37 electrons in a three-dimensional parabolic dot

N = 37 electrons have H = Σ½(pᵢ² + rᵢ²) + ΣV(rᵢⱼ) on ℝ³, in oscillator units, with V = 0.25/r for each of 666 pair distances r. This is Hooke's atom with ω = 16 in atomic units. E is the ground-state energy.

Bounds are rounded outwards (lower ones down, upper ones up), and the constants in the Onsager bound in the safe direction. Gaps come from the printed numbers.

Filling shells gives 2 × 1.5 + 6 × 2.5 + 12 × 3.5 + 17 × 4.5 = 136.5 for V = 0, of which 135 is internal. Keeping fractions x of the internal kinetic energy and y of the trap leaves 135√(xy).

Tangent: convexity in r² gives 1/r ≥ 3/(2 × 3.05) − r²/(2 × 3.05³). Over 666 pairs that uses 37 × 0.25/3.05³ = 0.32602 of the trap, so E ≥ 1.5 + 135√0.67398 + 249.75/3.05, at least 194.21.

Pairs: give them 0.05 of the kinetic energy and 0.37 of the trap, as 0.1p²/37 + 0.37r²/74 + 0.25/r each. Its levels are certified to be at least 0.1346 if even and 0.1353 if odd, and the Young diagram [2¹⁸,1] allows the most even pairs, (666 − 306)/2 = 180. So E ≥ 1.5 + 135√(0.95 × 0.63) + 180 × 0.1346 + 486 × 0.1353 ≥ 195.92. Giving them everything, as Hall and Post do, yields 164.98.

Onsager: centre a countercharge 37 on the centre of mass, ρ = 0, filling a ball of radius 2.9. Its potential is at least 55.5(1 − ρ²/25.23)/2.9, and its self-energy is 821.4/2.9. Spreading each electron in a ball of radius 2.9/∛37 costs at most 0.9∛37/2.9. As field energy is positive, ΣV + 0.37927 × ½Σρᵢ² ≥ 0.25 × (424.862 − 38.264) up to rounding, so E ≥ 1.5 + 135√0.62073 + 96.649, at least 204.51.

From above, average the C(20, 17) determinants of least quanta at internal frequency Ω. By relative quanta q, with 1/r in units of √(Ω/2π):
q | pairs | ⟨1/r⟩ | product
0 | 29819/608 | 2 | 98.089
1 | 138717/608 | 4/3 | 304.204
2 | 24657/304 | 7/6 | 94.627
3 | 59835/304 | 1 | 196.826
4 | 26115/608 | 11/12 | 39.373
5 | 37485/608 | 5/6 | 51.377
6 | 119/19 | 25/32 | 4.893
The sum is 789.389, so the energy is 1.5 + 67.5(Ω + 1/Ω) + 78.730√Ω, and Ω = 0.78 gives E ≤ 210.23.

Relative to the shift 210.23 − 136.5, the gaps are 22% for the tangent, 19% for pairs and 7.8% for Onsager, so 204.51 ≤ E ≤ 210.23.

For other N:
N | free | tangent point | tangent bound | radius | Onsager | Ω | upper
18 | 53 | 2.65 | 67.99 | 2.55 | 69.88 | 0.84 | 72.13
36 | 132 | 3 | 186.80 | 2.9 | 196.49 | 0.78 | 202.02
38 | 141 | 3.05 | 201.70 | 2.9 | 212.61 | 0.77 | 218.52
74 | 341 | 3.5 | 546.87 | 3.35 | 590.38 | 0.71 | 604.18